The best order of 6 unequal ions on a ring

6 classical particles move on a circle of radius 1: 3 of kind A (charge q = 1), 1 of kind B (charge q = 2) and 2 of kind C (charge q = 9). A pair at chord distance r adds qq′/r. Find the order in the ground state, and enclose its energy E₀.

Bounds, including the cost of other orders, are rounded outwards (lower ones down, upper ones up), and the closest rival's energy down and its slack up. Percentages come from the printed bounds.

Clusters first. Each pair is best off diametrically opposite, which gives AA 3 × 0.5, AB 3 × 1, AC 6 × 4.5, BC 2 × 9, CC 1 × 40.5. So E₀ ≥ 90. The sum of a triple's three such pair energies has the minimum (certified as below) AAA 1.732 (×1), AAB 2.859 (×3), AAC 10.305 (×6), ABC 15.824 (×6), ACC 52.820 (×3), BCC 64.564 (×1). Each pair lies in 4 triples, and dividing the total by 4 gives E₀ ≥ 97.52. The 15 clusters of 4, divided by 6, give 103.61. The 6 clusters of 5, divided by 4, give 109.18.

In a fixed cyclic order a pair's angle θ stays between 0 and 2π, and with r = 2 sin(θ/2) its energy has a second derivative of at least (1/8)qq′. Under shifts δ with Σqδ = 0, the pairs' Taylor terms ½ × (1/8)qq′(δ − δ′)² add up to (23/16)Σqδ², as Σq = 23. So trial angles with net torques G (per radian) bound their whole order by E ≥ E_trial − Σ (4/23)G²/q. Take AACABC at 0, 31, 101, 171, 209, 290 degrees. For each later particle, a row gives the distance, the pair energy and the torque on that particle, each calculated from the angles.
A₁ | 0.534, 1.871, 3.373 | 1.543, 5.8319, 2.404 | 1.994, 0.5015, 0.02 | 1.936, 1.0329, −0.134 | 1.147, 7.8455, −5.602
A₂ | 1.147, 7.8455, 5.602 | 1.879, 0.5321, 0.097 | 2, 1.0002, 0.009 | 1.543, 5.8319, −2.404
C₃ | 1.147, 7.8455, 5.602 | 1.618, 11.1246, 4.041 | 1.994, 40.6252, −1.599
A₄ | 0.651, 3.0716, 4.46 | 1.723, 5.2227, 1.538
B₅ | 1.299, 13.8579, 8.113
particle | G | slack
A₁ | −0.061 | 0.00065
A₂ | 0.069 | 0.00083
C₃ | −0.038 | 2.8×10⁻⁵
A₄ | −0.279 | 0.014
B₅ | 0.263 | 0.0060
C₆ | 0.046 | 4.1×10⁻⁵
The rows' pair energies sum to 17.0828 + 15.2097 + 59.5953 + 8.2943 + 13.8579. The minimum for AACABC is therefore in [114.018, 114.040].

trial for AACABC | lower | upper | gap/E₀
equal spacing | 90 | 118 | 25%
equilibrium rounded to 5° | 113.960 | 114.050 | 0.079%
equilibrium rounded to 1° | 114.018 | 114.040 | 0.019%
equilibrium rounded to 0.1° | 114.03755 | 114.03791 | 0.00032%
Measured from the final upper bound, the cluster bounds leave 21%, 14%, 9.1% and 4.3%.

The closest rival, ABACAC, taken at 0, 37, 75, 143, 217, 291, has the torques −0.17, 0.249, −0.292, 0.003, 0.003, 0.207, so it can't go below its energy less its slack, 114.194 − 0.027 = 114.167. Certifying all 6 orders (up to rotation and reflection) at their equilibria, in interval arithmetic, took 0.01 s.
rank | order | spacings, each to the nearest degree | E, at least
1 | AACABC | 31, 70, 70, 39, 81, 70 | 114.03786
2 | ABACAC | 37, 37, 69, 74, 74, 69 | 114.192
3 | AAACBC | 29, 29, 68, 83, 83, 68 | 114.270
4 | AABCAC | 29, 36, 79, 74, 74, 68 | 114.324
5 | AABACC | 28, 35, 36, 68, 126, 67 | 115.036
6 | AAABCC | 28, 27, 35, 78, 126, 66 | 115.22
The first equilibrium's energy is at most 114.03787. So 114.03786 ≤ E₀ ≤ 114.03787, and the ground state is AACABC. Any inequivalent order costs at least 0.15 more, about 0.13% of E₀.